Free energy of the spin-½ anisotropic XY ferromagnet in a field on the honeycomb lattice at T = 3

The infinite honeycomb lattice has sites A and B in each cell (x,y). The bonds are A–B, A–B(−1,0), A–B(0,−1) and their translates, where a bare letter means cell 0. Each site has Pauli matrices X, Y, Z, and H is the sum of −2 XᵢXⱼ − YᵢYⱼ over bonds and −2 Zᵢ over sites. Bound f = −T ln tr e^(−H/T) per site.

Bounds are rounded outwards (lower ones down, upper ones up). Gaps and their scale Δ come from the printed numbers, and Δ is rounded up.

Cover the lattice with copies of a tile of N sites. The product of their Gibbs states gives Nf ≤ −T ln tr e^(−H_tile/T) + ⟨cut bonds⟩ (Gibbs–Bogoliubov). For a lower bound, put bonds related by H's symmetries in one class, and divide each coupling in the tile by the share of its class that the tiles keep. H is then the mean of that tiling's symmetric images, and as f is concave in H, Nf is at least the scaled tile's free energy.

The tile 1 = A, 2 = B has these levels.
even number of ↓: on ↑↑, ↓↓, [−4, −1; −1, 4] gives −√17, √17
odd number of ↓: on ↑↓, ↓↑, [0, −3; −3, 0] gives −3, 3
The trace is e^(1.3744) + e^(1) + e^(−1) + e^(−1.374) ≈ 7.292, and the cut bonds average zero, so f ≤ −2.9801. Scaling 1–2 by 3 makes the trace e^(3) + e^(5/3) + e^(−5/3) + e^(−3) ≈ 25.6187, so f ≥ −4.8650.

The tile 1 = B(0,−1), 2 = A, 3 = B, 4 = A(0,1), repeated by (1,0) and (0,2), has these levels.
even number of ↓: the characteristic polynomial has the factor E⁶ − 115E⁴ + 3011E² − 81, and the levels are −8.644, −6.345, −3, −0.164, 0.164, 3, 6.345, 8.644
odd number of ↓: −9.076, −5.912, −2.567, −0.269, 0.269, 2.567, 5.912, 9.076
With them unrounded, the trace is e^(3.03) + e^(2.88) + e^(2.11) + e^(1.97) + e^(1) + … ≈ 64.146, so f ≤ −3.1208. Scaling 1–2, 2–3, 3–4 by 2 makes the trace e^(4.830) + e^(4.715) + e^(2.74) + e^(2.62) + e^(2) + … ≈ 284.6, so f ≥ −4.2384.

The tile 1 = B, 2 = A(1,0), 3 = B(1,0), 4 = A(0,1), 5 = B(0,1), 6 = A(1,1), repeated by (3,0) and (1,1), has these levels.
even number of ↓: −15.282, −12.163, −9.250 (×4), −6.337, −2√5 (×4), −3.219, −1.559 (×4), 1.559 (×4), 3.219, 2√5 (×4), 6.337, 9.250 (×4), 12.163, 15.282
odd number of ↓: −8 − 2√13, −4 − 2√13 (×3), −6 (×6), 4 − 2√13 (×3), −2 (×2), −8 + 2√13, 8 − 2√13, 2 (×2), −4 + 2√13 (×3), 6 (×6), 4 + 2√13 (×3), 8 + 2√13
With them unrounded, the trace is e^(5.09) + e^(5.07) + e^(4.05) + 3e^(3.74) + 4e^(3.08) + … ≈ 694.8, so f ≤ −3.2718. Scaling 1–2, 2–3, 1–4, 4–5, 3–6, 5–6 by 3/2 makes the trace e^(6.99) + e^(6.84) + e^(5.08) + 2e^(4.30) + e^(4.27) + … ≈ 2814, so f ≥ −3.9712.

These are the bounds from the most compact tiles found, with times that leave out that search.
N | bonds kept | f ≥ | f ≤ | time
2 | 1 of 3 | −4.8650 | −2.9801 | 0.01 s
4 | 3 of 6 | −4.2384 | −3.1208 | 0.01 s
6 | 6 of 9 | −3.9712 | −3.2718 | 0.02 s
10 | 11 of 15 | −3.8672 | −3.3305 | 0.5 s

Now order the sites by y, then x, then letter. Give each a shield, a few earlier sites, and let h be its bonds to earlier sites plus its field. By strong subadditivity, f is at least the mean over sites of ⟨h⟩ − T[S(site and shield) − S(shield)]. Each term alone is at least −T ln λmax(R), where R is e^(−h/T) traced over the site.
A has the earlier neighbours B(−1,0), B(0,−1), and R has eigenvalues 2.461, 3.001, 4.774, 5.315. Its shield then grows by B(1,−1), B(2,−1), B(3,−1).
B has the earlier neighbour A, and R has eigenvalues 2.995, 3.213. Its shield then grows by B(1,−1), B(−1,0), B(2,−1), B(3,−1).
So −(3/2) ln(5.315 × 3.213) gives f ≥ −4.26. The Markov entropy decomposition instead minimizes that mean over density matrices that agree wherever their images under H's symmetries overlap, with shields grown to k sites. Its gap to the best tiling's f ≤ −3.3305 is given relative to Δ = 1.56, the most that the best lower bound lets f lie below −T ln 2.
k | unknown averages | f ≥ | gap/Δ | time
1 | 12 | −3.8653 | 34% | 0.09 s
2 | 22 | −3.7527 | 27% | 0.06 s
3 | 60 | −3.6792 | 22% | 0.1 s
4 | 392 | −3.6401 | 20% | 0.8 s
5 | 1695 | −3.6336 | 19% | 13 s

These are some uncertified averages in the density matrices that attain those bounds, with a dash where none of them holds the sites.
average | k = 1 | k = 2 | k = 5
⟨XX⟩ on A, B | 0.647 | 0.640 | 0.582
⟨YY⟩ on A, B | 0.213 | 0.181 | 0.185
⟨Z⟩ on A | 0.327 | 0.331 | 0.347
⟨XX⟩ on B(−1,0), B(0,−1) | 0.799 | 0.615 | 0.431
⟨XX⟩ on A, B(1,−1) | – | 0.827 | 0.400

With translations as the only lattice symmetry, k = 3 gives −3.6868. For comparison, the high-temperature series −T ln 2 − (23/4)T⁻¹ + (515/24)T⁻³ is no bound. It is set beside the bounds on f here.
T | k = 3 ≥ | tiles ≤ | series
12 | −8.788 | −8.705 | −8.785
6 | −5.057 | −4.891 | −5.018
3 | −3.680 | −3.330 | −3.201
3/2 | −3.441 | −2.858 | 1.485
3/4 | −3.459 | −2.762 | 42.678